3-state Potts model on the diamond lattice, with J₁, J₂, J₃ and J₅

The infinite diamond lattice has sites (0,0,0), (1,1,1), repeated with periods (2,2,0), (2,0,2) and (0,2,2), with metric R² = x² + y² + z². Each site has one of 3 colours s, and H = Σ J δ(sᵢ, sⱼ), counting each pair once, with couplings labelled by symmetry class.

class | R² | example | pairs per site
1 | 3 | (0,0,0) to (1,1,1) | 2
2 | 8 | (0,0,0) to (2,2,0) | 6
3 | 11 | (0,0,0) to (−3,1,1) | 6
5 | 19 | (0,0,0) to (3,3,1) | 6

Bound the ground-state energy per site, E₀, for (J₁, J₂, J₃, J₅) = (3, −1, −2, 1), (6, 2, 1, 1) and (8, 3, 1, 1).

With spatial averages P = ⟨δ(sᵢ, sⱼ)⟩, the energy per site is E = 2J₁P₁ + 6J₂P₂ + 6J₃P₃ + 6J₅P₅. An inequality that holds in every state of a small cluster can be averaged over all the cluster's symmetry images. That makes it a linear constraint on these moments in any configuration, periodic or not. Below, a, b, c, … are the values on a cluster's sites, in order, and brackets give the classes of their pairs. Each step adds a constraint that the last optimum violates, and minimizes E again. The steps were picked from a wider search, with the final certificate known.

For (3, −1, −2, 1), E = 6P₁ − 6P₂ − 12P₃ + 6P₅. Term by term, E ≥ −18 at the moments (P₁, P₂, P₃, P₅) = (0, 1, 1, 0).
On the right triangle a (0,0,0), b (2,2,0), c (−1,1,3) [ab in class 2; ac in 3; bc in 5], weights −1, 1, 1 give ⟨Σ N²⟩ = 3 − 2P₂ − 2P₃ + 2P₅ ≥ 1, or L₁ = 1 − P₂ − P₃ + P₅ ≥ 0. Here N is the total weight of the sites of one colour, and 3 integers with a given sum have the least Σ N² when as equal as possible. It was −1 at the last optimum; now linear programming gives E ≥ −12 at (0, 1, 1, 1).
On the right triangle a (0,0,0), b (−2,2,0), c (1,1,1) [ac in 1; ab in 2; bc in 3], weights 1, −1, 1 give ⟨Σ N²⟩ = 3 + 2P₁ − 2P₂ − 2P₃ ≥ 1, or L₂ = 1 + P₁ − P₂ − P₃ ≥ 0. It was −1, but (0, 0, 1, 0) still reaches −12.
On (0,0,0), (2,2,0), (3,−1,1) [ab in 2; ac, bc in 3], weights 1, 1, −1 give ⟨Σ N²⟩ = 3 + 2P₂ − 4P₃ ≥ 1, or L₃ = 1 + P₂ − 2P₃ ≥ 0. It was −1; now E ≥ −10 at (0, 1/3, 2/3, 0).
On the tetrahedron a (0,0,0), b (2,2,0), c (3,−1,1), d (1,1,1) [ad, bd in 1; ab, cd in 2; ac, bc in 3], weights 1, 1, −1, 1 give ⟨Σ N²⟩ = 4 + 4P₁ − 4P₃ ≥ 1+1, or L₄ = 1 + 2P₁ − 2P₃ ≥ 0. It was −1/3; now E ≥ −9 at (0, 1/2, 1/2, 0).
The certificate is E + 9 = 6L₁ + 3L₄, in which no term is negative. From above, a search of periodic cells suggests colour 1 where x + y − z ≡ 0, 5 mod 8; otherwise colour 2 (4-site cell). Per cell 2 of 8, 12 of 24, 18 of 24 and 6 of 24 pairs are alike, and the moments are (1/4, 1/2, 3/4, 1/4), so E₀ = −9.
Relative to the ordering energy (a uniformly random configuration’s energy minus this one’s), −2 + 9 = 7, the gap went 129%, 43%, 43%, 14%, 0, and dropping one constraint reopens it to 43% (L₁) or 14% (L₄). The simpler choice of colour 1 where x ≡ 0 mod 2; otherwise colour 2 (2-site cell) has moments (0, 1, 0, 0), so the certificate's nonzero term is L₄ = 1, and it lies 3·1 = 3 above the lower bound.

For (6, 2, 1, 1), E = 12P₁ + 12P₂ + 6P₃ + 6P₅. With L₁ to L₄, E ≥ 0 at (0, 0, 0, 0).
On the parallelogram a (0,0,0), b (2,2,0), c (−1,−1,1), d (1,1,1) [ac, ad, bd in 1; ab, cd in 2; bc in 5], unit weights give ⟨Σ N²⟩ = 4 + 6P₁ + 4P₂ + 2P₅ ≥ 4+1+1, or L₅ = −1 + 3P₁ + 2P₂ + P₅ ≥ 0. It was −1; now E ≥ 4 at (1/3, 0, 0, 0).
On the tetrahedron a (3,1,−1), b (2,−2,0), c (0,0,0), d (1,1,1) [cd in 1; ad, bc in 2; ab, ac, bd in 3], unit weights give ⟨Σ N²⟩ = 4 + 2P₁ + 4P₂ + 6P₃ ≥ 4+1+1, or L₆ = −1 + P₁ + 2P₂ + 3P₃ ≥ 0. It was −2/3; now E ≥ 16/3 at (1/3, 0, 2/9, 0).
On the tetrahedron a (3,1,−1), b (0,0,0), c (3,−1,1), d (0,2,2) [ac, bd in 2; ab, bc in 3; ad, cd in 5], unit weights give ⟨Σ N²⟩ = 4 + 4P₂ + 4P₃ + 4P₅ ≥ 4+1+1, or L₇ = −1 + 2P₂ + 2P₃ + 2P₅ ≥ 0. It was −5/9; now E ≥ 6 at (0, 1/2, 0, 0).
On a (1,−1,−1), b (3,1,−1), c (0,0,0), d (2,2,0), e (3,−1,1), f (1,1,1), g (0,2,2) [ac, bd, cf, df, fg in 1; ab, ae, af, be, bf, cd, cg, dg, ef in 2; ad, bc, ce, de in 3; ag, bg, eg in 5], unit weights give ⟨Σ N²⟩ = 7 + 10P₁ + 18P₂ + 8P₃ + 6P₅ ≥ 9+4+4, or L₈ = −5 + 5P₁ + 9P₂ + 4P₃ + 3P₅ ≥ 0. It was −1/2; now E ≥ 20/3 at (0, 5/9, 0, 0).
On a (1,−1,−1), b (−1,1,−1), c (0,0,0), d (2,2,0), e (−1,−1,1), f (1,1,1), g (2,0,2), k (0,2,2) [ac, bc, ce, cf, df, fg, fk in 1; ab, ae, af, be, bf, cd, cg, ck, dg, dk, ef, gk in 2; ad, ag, bd, bk, eg, ek in 3; ak, bg, de in 5], unit weights give ⟨Σ N²⟩ = 8 + 14P₁ + 24P₂ + 12P₃ + 6P₅ ≥ 9+9+4, or L₉ = −7 + 7P₁ + 12P₂ + 6P₃ + 3P₅ ≥ 0. It was −1/3; now E ≥ 7 at (0, 1/2, 1/6, 0).
On a (1,−1,−1), b (3,1,−1), c (0,0,0), d (2,2,0), e (3,−1,1), f (1,1,1), g (0,2,2), with [ab] for δ(a, b), add these lines, whose means follow the arrows:
  6[fg] + 4([cf] + [df]) + 2([ac] + [bd]) → 18P₁
  3([cg] + [dg]) + 2([af] + [bf] + [ef]) + [ab] + [ae] + [be] + [cd] → 16P₂
  2([ad] + [bc] + [ce] + [de]) → 8P₃
  4([ag] + [bg] + [eg]) → 12P₅
Over 3⁷ states the least sum is 10, so L₁₀ = −5 + 9P₁ + 8P₂ + 4P₃ + 6P₅ ≥ 0. It was −1/3; now E ≥ 29/4 at (0, 11/24, 5/24, 1/12).
On a (−1,1,−1), b (0,0,0), c (2,2,0), d (−1,−1,1), e (1,1,1), f (2,0,2), g (0,2,2), add:
  6[be] + 4([ab] + [bd] + [ce] + [ef] + [eg]) → 26P₁
  3([ae] + [de]) + 2([bc] + [bf] + [bg]) + [ad] + [cf] + [cg] + [fg] → 16P₂
  2([ac] + [ag] + [df] + [dg]) → 8P₃
  2([af] + [cd]) → 4P₅
Over 3⁷ states the least sum is 10, so L₁₁ = −5 + 13P₁ + 8P₂ + 4P₃ + 2P₅ ≥ 0. It was −1/3; now E ≥ 183/25 at (1/25, 21/50, 13/50, 1/25).
The certificate is E − 183/25 = (9/25)L₉ + (3/4)L₁₀ + (21/100)L₁₁. Take colour 1 at (0,0,0), (3,1,3); colour 2 at (2,2,0), (2,0,2), (0,2,2); otherwise colour 3, with periods (4,0,0), (0,4,0), (0,0,4) (8-site cell). Per cell 1 of 16, 24 of 48, 3 of 48 and 3 of 48 pairs are alike, and the moments are (1/16, 1/2, 1/16, 1/16), so 183/25 ≤ E₀ ≤ 15/2. The gap, (3/4)·(3/16) + (21/100)·(3/16) = 9/50, comes from L₁₀ = 3/16 and L₁₁ = 3/16. The search did not close it.
Relative to the ordering energy, 12 − 15/2 = 9/2, the gap went 167%, 78%, 48%, 33%, 19%, 11%, 5.6%, 4.0%, and dropping one constraint widens it to 7.0% (L₉), 6.7% (L₁₀) or 5.6% (L₁₁). The simpler choice of colour 1 where y ≡ 1 mod 4; colour 2 for 3; otherwise colour 3 (4-site cell) has moments (0, 2/3, 0, 0), so the certificate's nonzero terms are L₉ = 1, L₁₀ = 1/3 and L₁₁ = 1/3, and it lies (9/25)·1 + (3/4)·(1/3) + (21/100)·(1/3) = 17/25 above the lower bound.

For (8, 3, 1, 1), E = 16P₁ + 18P₂ + 6P₃ + 6P₅. With L₁ to L₁₁, E ≥ 10 at (1/25, 7/50, 27/50, 3/5).
On a (1,−1,−1), b (3,1,−1), c (0,0,0), d (2,2,0), e (3,−1,1), f (1,1,1), g (2,0,2), k (0,2,2) [ac, bd, cf, df, eg, fg, fk in 1; ab, ae, af, be, bf, cd, cg, ck, dg, dk, ef, gk in 2; ad, ag, bc, bg, ce, de in 3; ak, bk, ek in 5], weights 1, 1, 1, 1, 1, 2, 1, 2 give ⟨Σ N²⟩ = 14 + 26P₁ + 36P₂ + 12P₃ + 12P₅ ≥ 16+9+9, or L₁₂ = −10 + 13P₁ + 18P₂ + 6P₃ + 6P₅ ≥ 0. It was −3/25; now E ≥ 313/31 at (1/31, 5/31, 33/62, 18/31).
On the sites of L₉, weights 1, 1, 2, 1, 1, 2, 1, 1 give ⟨Σ N²⟩ = 14 + 32P₁ + 36P₂ + 12P₃ + 6P₅ ≥ 16+9+9, or L₁₃ = −10 + 16P₁ + 18P₂ + 6P₃ + 3P₅ ≥ 0. It was −51/31, but (1/31, 27/62, 8/31, 1/31) still reaches 313/31.
On a (−1,1,−1), b (1,3,−1), c (0,0,0), d (2,2,0), e (−1,−1,1), f (1,1,1), g (3,3,1), k (2,0,2), l (0,2,2), m (1,−1,3), o (3,1,3), add:
  10([cf] + [df] + [fk]) + 6[fl] + 3([ac] + [bd] + [ce] + [dg] + [km] + [ko]) → 54P₁
  4([cd] + [ck] + [dk]) + 3([af] + [bf] + [ef] + [fg] + [fm] + [fo]) + 2([cl] + [dl] + [kl]) + [ab] + [ae] + [bg] + [em] + [go] + [mo] → 42P₂
  [ad] + [al] + [bc] + [bl] + [cm] + [do] + [ek] + [el] + [gk] + [gl] + [lm] + [lo] → 12P₃
  3([ak] + [bk] + [cg] + [co] + [de] + [dm]) → 18P₅
Over 3¹¹ states the least sum is 24, so L₁₄ = −4 + 9P₁ + 7P₂ + 2P₃ + 3P₅ ≥ 0. It was −3/62; now E ≥ 253/25 at (1/25, 11/25, 11/50, 1/25).
The certificate is E − 253/25 = (3/25)L₁₀ + (13/25)L₁₂ + (6/25)L₁₃ + (12/25)L₁₄. Take colour 1 at (4,−2,−2), (0,2,−2), (4,2,−2), (−2,4,−2), (2,−2,0), (0,0,0), (4,0,0), (0,4,0), (1,1,1), (5,5,1), (−2,0,2), (4,2,2), (−2,4,2), (2,4,2), (−2,−2,4), (2,−2,4), (0,0,4), (2,2,4), (5,1,5), (1,5,5); colour 2 at (0,−2,−2), (−2,0,−2), (2,0,−2), (2,4,−2), (−2,−2,0), (−2,2,0), (2,2,0), (4,4,0), (5,1,1), (1,5,1), (0,−2,2), (4,−2,2), (2,0,2), (0,2,2), (4,0,4), (−2,2,4), (0,4,4), (4,4,4), (1,1,5), (5,5,5); otherwise colour 3, with periods (8,0,0), (0,8,0), (0,0,8) (64-site cell). Per cell 8 of 128, 168 of 384, 72 of 384 and 24 of 384 pairs are alike, and the moments are (1/16, 7/16, 3/16, 1/16), so 253/25 ≤ E₀ ≤ 83/8. The gap, (3/25)·(3/16) + (13/25)·(3/16) + (6/25)·(3/16) + (12/25)·(3/16) = 51/200, comes from L₁₀ = 3/16, L₁₂ = 3/16, L₁₃ = 3/16 and L₁₄ = 3/16. The search did not close it.
Relative to the ordering energy, 46/3 − 83/8 = 119/24, the gap went 7.6%, 5.6%, 5.6%, 5.1%, and dropping one constraint widens it to 7.6% (L₁₂), 5.6% (L₁₃) or 5.6% (L₁₄). Dropping just L₁₀ costs nothing. The simpler choice of colour 1 at (0,0,0), (2,2,0), (2,0,2), (0,2,2), (1,1,5); colour 2 at (−2,2,0), (1,1,1), (0,−2,2), (−2,0,2), (0,0,4); otherwise colour 3, with periods (4,4,0), (4,0,4), (0,4,4) (16-site cell) has moments (0, 1/2, 1/4, 0), so the certificate's nonzero terms are L₁₂ = 1/2 and L₁₃ = 1/2, and it lies (13/25)·(1/2) + (6/25)·(1/2) = 19/50 above the lower bound.

The searches whose results were kept took 1 s.